Density-matrix bounds for GeCl₂ as the Ge–Cl1 bond stretches, (6e, 6o)

The model geometry is C2v, with these bond lengths in Å: each Ge–Cl 2.19. Angle: Cl1–Ge–Cl2 100°. From there Ge–Cl1 is set to r = 2.19, 2.6, 3.2, 3.7, 4.4 and 5.5 Å, the pieces moving rigidly. At each point H is the Coulomb Hamiltonian of 6 electrons in the 6 natural orbitals of a ¹A′ CASSCF/cc-pVDZ solution, with 30 inner orbitals (22 a′, 8 a″) kept full. This finite model is defined by its integrals in double precision, and its lower bounds say nothing about the continuum.

Orbitals at 2.19 Å (Cs labels; main atomic weights):
1 (a′): σ(Ge–Cl); Cl 3p 66%, Ge 4s 21%
2 (a′): σ(Ge–Cl); Cl 3p 77%, Ge 4p 20%
3 (a′): on Ge; Ge 4s 66%, Ge 4p 26%
4 (a″): Ge 4pπ
5 (a′): σ*(Ge–Cl); Ge 4p 67%, Cl 3p 19%
6 (a′): σ*(Ge–Cl); Ge 4p 51%, Cl 3p 24%

E(r) is H's lowest singlet eigenvalue, in millihartree (mEh) from −2994.430 hartree. The correlation energy will mean its depth below the restricted Hartree–Fock solution of H that is reached from Φ, the closed-shell determinant of these orbitals with most weight in that state. How do the lower bounds hold up along this path, and do MP2 or coupled cluster fall below them?

Energy bounds are rounded outwards (lower ones down, upper ones up), and MP2, CCSD and CCSD(T) energies towards E. The bounds' gaps, and the percentages that follow, come from the printed numbers.

⟨H⟩ is linear in the one- and two-electron density matrices (the moments), so its minimum under conditions that every state obeys is a lower bound, here certified in interval arithmetic. The minimizing moments are called the optimum. With annihilators a, occupations n = a†a and their total N, ⟨B†B⟩ ≥ 0 for any linear combination B of monomials aa (D), a†a† (Q) or a†a (G). For aaa (T1) or a†aa (T2), the three-electron terms cancel in ⟨B†B + BB†⟩ ≥ 0. The moments are spin-invariant, and obey the sum rules ⟨X(N − 6)⟩ = ⟨XS_z⟩ = 0 for X = 1 or a†a.

Full CI gives the trial state Ψ (¹A′), which is numerically exact, so the gaps below are the lower bounds' own slack.
r | natural occupations | weight of Φ | correlation energy | E ≤
2.19 Å | 1.99 1.99 1.93 0.05 0.02 0.02 | 0.95 | 37.6 | −37.911
2.6 Å | 1.99 1.97 1.93 0.05 0.04 0.02 | 0.95 | 42.6 | −17.892
3.2 Å | 1.99 1.95 1.90 0.10 0.05 0.02 | 0.92 | 51.2 | 32.705
3.7 Å | 1.99 1.95 1.74 0.26 0.04 0.02 | 0.84 | 66.8 | 63.290
4.4 Å | 1.99 1.94 1.33 0.67 0.04 0.02 | 0.64 | 104 | 80.134
5.5 Å | 2.00 1.94 1.06 0.94 0.04 0.02 | 0.51 | 141 | 83.296

Lower bounds, with each gap as a share of the correlation energy:
r | DQ | DQG | DQG+T1 | DQG+T1+T2
2.19 Å | −64.0 (69%) | −40.50 (6.9%) | −38.589 (1.8%) | −37.926 (0.040%)
2.6 Å | −49.6 (74%) | −20.84 (6.9%) | −18.625 (1.7%) | −17.915 (0.054%)
3.2 Å | −2.2 (68%) | 29.47 (6.3%) | 31.852 (1.7%) | 32.676 (0.057%)
3.7 Å | 25.6 (56%) | 59.61 (5.5%) | 62.196 (1.6%) | 63.252 (0.057%)
4.4 Å | 39.6 (39%) | 74.95 (5.0%) | 78.189 (1.9%) | 80.100 (0.033%)
5.5 Å | 45.3 (27%) | 78.09 (3.7%) | 81.610 (1.2%) | 83.281 (0.011%)
mean seconds | 0.03 | 0.05 | 0.09 | 0.4

Next is the DQG optimum, uncertified. An eigenvalue is the least value of a condition's mean square over B with coefficients of norm 1 (– if above −10⁻⁵).
r | DQG gap | largest difference from Ψ's occupations | T1 eigenvalue | T2 eigenvalue | gap closed by T1
2.19 Å | 2.589 | 0.0085 | −0.0041 | −0.0073 | 74%
2.6 Å | 2.948 | 0.011 | −0.0047 | −0.0092 | 75%
3.2 Å | 3.235 | 0.011 | −0.0058 | −0.010 | 74%
3.7 Å | 3.68 | 0.010 | −0.0082 | −0.012 | 70%
4.4 Å | 5.184 | 0.011 | −0.011 | −0.019 | 62%
5.5 Å | 5.206 | 0.011 | −0.0098 | −0.019 | 68%

At 2.19 Å, Ψ has the leading weights |222000⟩ 0.955, |220200⟩ 0.026, |112011⟩ 0.0048 (digits are occupations of that point's natural orbitals, in order). The DQG optimum violates T2, for example on orbitals 2 [σ(Ge–Cl)], 3 [on Ge] and 4 [Ge 4pπ]. Take B₁ = a†₄↓a₃↑a₂↑, B₂ = a†₃↓a₄↑a₂↑ and B₃ = a†₂↓a₄↑a₃↑ (braces are anticommutators).
rounded mean of | Ψ | DQG
{B₁†, B₁} = n₂↑n₃↑(1−n₄↓) + (1−n₂↑)(1−n₃↑)n₄↓ = n₄↓ + n₂↑n₃↑ − n₂↑n₄↓ − n₃↑n₄↓ | 0.9602 | 0.9625
{B₂†, B₂} = n₂↑(1−n₃↓)n₄↑ + (1−n₂↑)n₃↓(1−n₄↑) | 0.0325 | 0.0297
{B₃†, B₃} = (1−n₂↓)n₃↑n₄↑ + n₂↓(1−n₃↑)(1−n₄↑) | 0.0051 | 0.0026
{B₁†, B₂} = −[n₂↑ + (1−n₂↑)]a†₃↑a†₃↓a₄↓a₄↑ = −a†₃↑a†₃↓a₄↓a₄↑ | 0.1596 | 0.1679
{B₁†, B₃} = [n₃↑ + (1−n₃↑)]a†₂↑a†₂↓a₄↓a₄↑ = a†₂↑a†₂↓a₄↓a₄↑ | −0.0006 | 0.0078
{B₂†, B₃} = −[n₄↑ + (1−n₄↑)]a†₂↑a†₂↓a₃↓a₃↑ = −a†₂↑a†₂↓a₃↓a₃↑ | −0.0041 | −0.0037
For B = B₁ − 5B₂ − 4B₃, the last column gives ⟨B†B + BB†⟩ = 0.9625 + 25×0.0297 + 16×0.0026 − 10×0.1679 − 8×0.0078 − 40×0.0037 = −0.1428, against 0.0991 in Ψ. Alone, this 3×3 block gives E ≥ −40.26, closing 9.3% of the gap.

That optimum also violates T1, for example on orbitals 2 [σ(Ge–Cl)], 3 [on Ge], 4 [Ge 4pπ] and 5 [σ*(Ge–Cl)]. Take B₁ = a₅↑a₄↓a₄↑, B₂ = a₅↑a₃↓a₃↑ and B₃ = a₅↑a₂↓a₂↑.
rounded mean of | Ψ | DQG
{B₁†, B₁} = n₄↑n₄↓n₅↑ + (1−n₄↑)(1−n₄↓)(1−n₅↑) = 1 − n₄↑ − n₄↓ − n₅↑ + n₄↑n₄↓ + n₄↑n₅↑ + n₄↓n₅↑ | 0.9636 | 0.9629
{B₂†, B₂} = n₃↑n₃↓n₅↑ + (1−n₃↑)(1−n₃↓)(1−n₅↑) | 0.0326 | 0.0299
{B₃†, B₃} = n₂↑n₂↓n₅↑ + (1−n₂↑)(1−n₂↓)(1−n₅↑) | 0.0057 | 0.0032
{B₁†, B₂} = [n₅↑ + (1−n₅↑)]a†₄↑a†₄↓a₃↓a₃↑ = a†₄↑a†₄↓a₃↓a₃↑ | −0.1596 | −0.1679
{B₁†, B₃} = [n₅↑ + (1−n₅↑)]a†₄↑a†₄↓a₂↓a₂↑ = a†₄↑a†₄↓a₂↓a₂↑ | −0.0006 | 0.0078
{B₂†, B₃} = [n₅↑ + (1−n₅↑)]a†₃↑a†₃↓a₂↓a₂↑ = a†₃↑a†₃↓a₂↓a₂↑ | 0.0041 | 0.0037
For B = B₁ + 5B₂ − 4B₃, the last column gives ⟨B†B + BB†⟩ = 0.9629 + 25×0.0299 + 16×0.0032 − 10×0.1679 − 8×0.0078 − 40×0.0037 = −0.1278, against 0.1146 in Ψ. Alone, this 3×3 block gives E ≥ −40.36, closing 5.4% of the gap.

At 5.5 Å, where the DQG gap is largest in mEh, Ψ has the leading weights |222000⟩ 0.510, |220200⟩ 0.455, |202020⟩ 0.011. The DQG optimum violates T1, for example on orbitals 2 [on Ge], 5 [Ge 4pπ] and 6 [σ*(Ge–Cl2)]. For B = a₆↓a₅↑a₂↑, {B†, B} = n₂↑n₅↑n₆↓ + (1−n₂↑)(1−n₅↑)(1−n₆↓) = 1 − n₂↑ − n₅↑ − n₆↓ + n₂↑n₅↑ + n₂↑n₆↓ + n₅↑n₆↓ has the mean 0.001 in Ψ, but −0.003 in that optimum. Alone, this inequality gives E ≥ 78.39, closing 5.8% of the gap.

That optimum also violates T2, for example on orbitals 2 [on Ge], 3 [σ(Ge–Cl1)], 4 [σ*(Ge–Cl1)] and 6 [σ*(Ge–Cl2)]. Take B₁ = a†₆↑a₄↑a₂↑ and B₂ = a†₂↓a₃↓a₂↑.
rounded mean of | Ψ | DQG
{B₁†, B₁} = n₂↑n₄↑(1−n₆↑) + (1−n₂↑)(1−n₄↑)n₆↑ = n₆↑ + n₂↑n₄↑ − n₂↑n₆↑ − n₄↑n₆↑ | 0.4599 | 0.4592
{B₂†, B₂} = n₂↑(1−n₂↓)n₃↓ + (1−n₂↑)n₂↓(1−n₃↓) | 0.0052 | 0.0008
{B₁†, B₂} = [n₂↑ + (1−n₂↑)]a†₂↓a†₄↑a₆↑a₃↓ = a†₂↓a†₄↑a₆↑a₃↓ | −0.0322 | −0.0445
In the last column the cross term's size exceeds the Cauchy–Schwarz limit √(0.4592×0.0008) = 0.0192. For B = B₁ + 7B₂, ⟨B†B + BB†⟩ = 0.4592 + 49×0.0008 − 14×0.0445 = −0.1246, against 0.2639 in Ψ. Alone, this 2×2 block gives E ≥ 78.26, closing 3.3% of the gap.

MP2, CCSD (iterated from the CISD amplitudes) and CCSD(T) are floating-point values for the same H, on the restricted Hartree–Fock solution that Φ relaxes to. A value below a lower bound is marked with the first rung that shows it. Unmarked values lie above E.
r | HOMO–LUMO gap (hartree) | MP2 | CCSD | CCSD(T)
2.19 Å | 0.51 | −23.9 | −37.787 | −37.855
2.6 Å | 0.48 | −2.0 | −17.718 | −17.822
3.2 Å | 0.38 | 52.7 | 32.91 | 32.761
3.7 Å | 0.27 | 91.6 | 63.51 | 63.239 < DQG+T1+T2
4.4 Å | 0.17 | 128.9 | 80.203 | 79.38 < DQG+T1+T2
5.5 Å | 0.11 | 137.2 | 83.105 < DQG+T1+T2 | 81.2 < DQG+T1
CCSD(T) is below this H's exact energy at 3.7 Å, 4.4 Å and 5.5 Å, at 5.5 Å by at least 83.281 − 81.2 = 2.081 mEh (1.5% of the correlation energy). CCSD is below this H's exact energy at 5.5 Å, by at least 83.281 − 83.105 = 0.176 mEh (0.12% of the correlation energy).

One point's lower bound and another's upper bound enclose E(5.5 Å) − E(2.19 Å), which the trial energies put at 121.207.
conditions | at least | at most | width over that
DQG | 78.09 − (−37.911) = 116.001 | 83.296 − (−40.50) = 123.796 | 6.4%
DQG+T1 | 81.610 − (−37.911) = 119.521 | 83.296 − (−38.589) = 121.885 | 2.0%
DQG+T1+T2 | 83.281 − (−37.911) = 121.192 | 83.296 − (−37.926) = 121.222 | 0.025%
DQG proves that 2.19 Å is the lowest of these points in this orbital space, whereas DQ cannot rule out 2.6 Å.